Band minimum with anisotropic spin–orbit coupling, in a hexagonal lattice with plane group p31m

A spin-½ particle in the infinite plane has H = p² + 0.6 p₁σy − 0.3 p₂σx + V, where p₁ and p₂ are the components of −i∇ along ∇x and across it (on the side of ∇y), and

V = 0.6 C₁ + 0.6 C₂
C₁ = cos(3x − 2y) + cos(3x − y) + cos(2x − 3y) + cos(2x + y) + cos(x − 3y) + cos(x + 2y)
C₂ = sin(3x − 2y) + sin(3x − y) − sin(2x − 3y) − sin(2x + y) − sin(x − 3y) − sin(x + 2y)

The coordinates are the phases bᵢ·r of the cell's reciprocal basis, so ∇² = ∂x² + ∂x∂y + ∂y², with energies in units of ħ²b₁²/2m. Reciprocal vectors G = (h, j) have integer entries, and |G|² = h² + hj + j². Bound its least energy E₁ over all Bloch vectors.

Bounds are rounded outwards (lower ones down, upper ones up), and squared distances are rounded up. Percentages come from the printed numbers.

Term by term V ≥ −(0.6×6 + 0.6×6) = −7.2, and subdividing the cell proves V ≥ v = −4.2. First bound E₀, the least energy of p² + V, whose eigenfunction is positive and so fully symmetric.

function | t = p² | mean square
f₁ = 1 | 0 | 1
f₂ = cos(3x − 2y) + cos(3x − y) + cos(2x − 3y) + cos(2x + y) + cos(x − 3y) + cos(x + 2y) | 7 | 3
f₃ = sin(3x − 2y) + sin(3x − y) − sin(2x − 3y) − sin(2x + y) − sin(x − 3y) − sin(x + 2y) | 7 | 3

C₁f₁ = f₂
C₂f₁ = f₃
Vf₁ = 0.6 f₂ + 0.6 f₃

So f₁ has energy θ = 0, and squared couplings (after normalization) w₂ = 0.6²×3 = 1.08 and w₃ = 0.6²×3 = 1.08. Orthogonal to f₁, p² + V ≥ t + v ≥ 1 − 4.2 = −3.2. By the Schur complement, any E below −3.2 with Σ w/(t + v − E) ≤ θ − E is a lower bound. At E = −3.201 the sum is 2.16/6.001 ≤ 0.3600, and θ − E = 3.201, so E₀ ≥ −3.201. V averages 0.6 in f₂, so f₁ + u f₂ has energy (3.6 u + 22.8 u²)/(1 + 3 u²), and u = −0.078 gives E₀ ≤ −0.139. More functions give −0.37002 ≤ E₀ ≤ −0.37001.

Without V the least energy is min [p² − 0.6 |p|] = −0.09, so E₁ ≥ −4.2900. Multiplying the minimizing spinor plane wave by that eigenfunction gives E₁ ≤ E₀ − 0.09 ≤ −0.4600. Completing squares, H = (p₁ + 0.3σy)² + (p₂ − 0.15σx)² − 0.1125 + V. A gauge field, even a matrix one, can't bring the kinetic energy below that of the spinor's modulus, so this diamagnetic inequality gives E₁ ≥ E₀ − 0.1125 ≥ −0.4826. Or give a share s of p² to the spin terms and the rest to V, and add the two parts' least energies. These rows include the best of s = 0.1, 0.2, …, 0.9:

s | spin part ≥ | lattice part ≥ | E₁ ≥
0.1 | −0.9000 | −0.4264 | −1.3264
0.3 | −0.3000 | −0.6088 | −0.9088
0.5 | −0.1800 | −0.9518 | −1.1318

V's symmetries that keep the two axes, with the spin turned to match, and time reversal leave 1/4 of the zone, a quadrilateral with corners Γ = (0, 0), M = (1/2, 0), K = (1/3, 1/3) and K′ = (−1/3, 2/3). Keep 374 spinor waves, and use H ≥ p² − 0.6 |p| − 4.2 on the rest, with |p| ≥ |G| − max |k|, in a Schur complement at energy 0.4, to get a lower matrix. Cut the domain into cells, and let μ be the lower matrix's least eigenvalue at k, which is at most the lowest band there. For any point c, μ − |k − c|² is concave in k, so its least value at the corners bounds the whole cell. With rounded entries, eight triangles give E₁ ≥ −0.4821:

corners | μ there | c | squared distance to c | least difference
(−1/6, 1/3), (−1/12, 5/12), K′ | −0.4022, −0.3911, −0.3950 | (−0.24, 0.49) | 0.0185, 0.0185, 0.0235 | −0.4207
(−1/6, 1/3), (1/6, 1/6), (−1/12, 5/12) | −0.4022, −0.4517, −0.3911 | (0.1, 0.2) | 0.0534, 0.0034, 0.0409 | −0.4556
(−1/12, 5/12), (0, 1/2), K′ | −0.3911, −0.3668, −0.3950 | (−0.22, 0.55) | 0.0183, 0.0399, 0.0133 | −0.4094
Γ, (1/6, 1/6), (−1/6, 1/3) | −0.3980, −0.4517, −0.4022 | (0.1, 0.18) | 0.0604, 0.0038, 0.0538 | −0.4584
Γ, M, (1/6, 1/6) | −0.3980, −0.4343, −0.4517 | (0.29, 0) | 0.0841, 0.0441, 0.0225 | −0.4821
(1/6, 1/6), (0, 1/2), (−1/12, 5/12) | −0.4517, −0.3668, −0.3911 | (0.16, 0.17) | 0.0001, 0.0817, 0.0601 | −0.4518
(1/6, 1/6), K, (0, 1/2) | −0.4517, −0.3950, −0.3668 | (0.19, 0.19) | 0.0017, 0.0617, 0.0733 | −0.4567
(1/6, 1/6), M, K | −0.4517, −0.4343, −0.3950 | (0.3, 0.1) | 0.0134, 0.0300, 0.0634 | −0.4651

Ritz's value at about (0.301, 0), found by the bisection below, gives E₁ ≤ −0.464652. The slack is the distance to the best upper bound, as a share of E₀ − E₁ ≈ 0.0946. Now bisect the worst cell repeatedly, each half keeping its parent's bound if that is better. Here the corner values and distances aren't rounded.

method | E₁ ≥ | slack | time
diamagnetic | −0.4826 | 19% | –
sharing, s = 0.3 | −0.9088 | 470% | –
two triangles | −0.5071 | 45% | 0.4 s
eight triangles | −0.4800 | 16% | 2.2 s
30 triangles | −0.464659 | 0.0074% | 8.2 s

So −0.464659 ≤ E₁ ≤ −0.464652. At Γ the band is at least −0.3980, so the minimum isn't there. The spin terms gain between 1.05 and 1.06 times what they do without V. At other couplings:

spin–orbit terms times | E₀ − E₁ | without V | a near-best k
0.5 | [0.0236, 0.0237] | 0.0225 | (0.15, 0)
1 | [0.0946, 0.0947] | 0.0900 | (0.30, 0)
1.5 | [0.2124, 0.2125] | 0.2025 | (0.45, 0)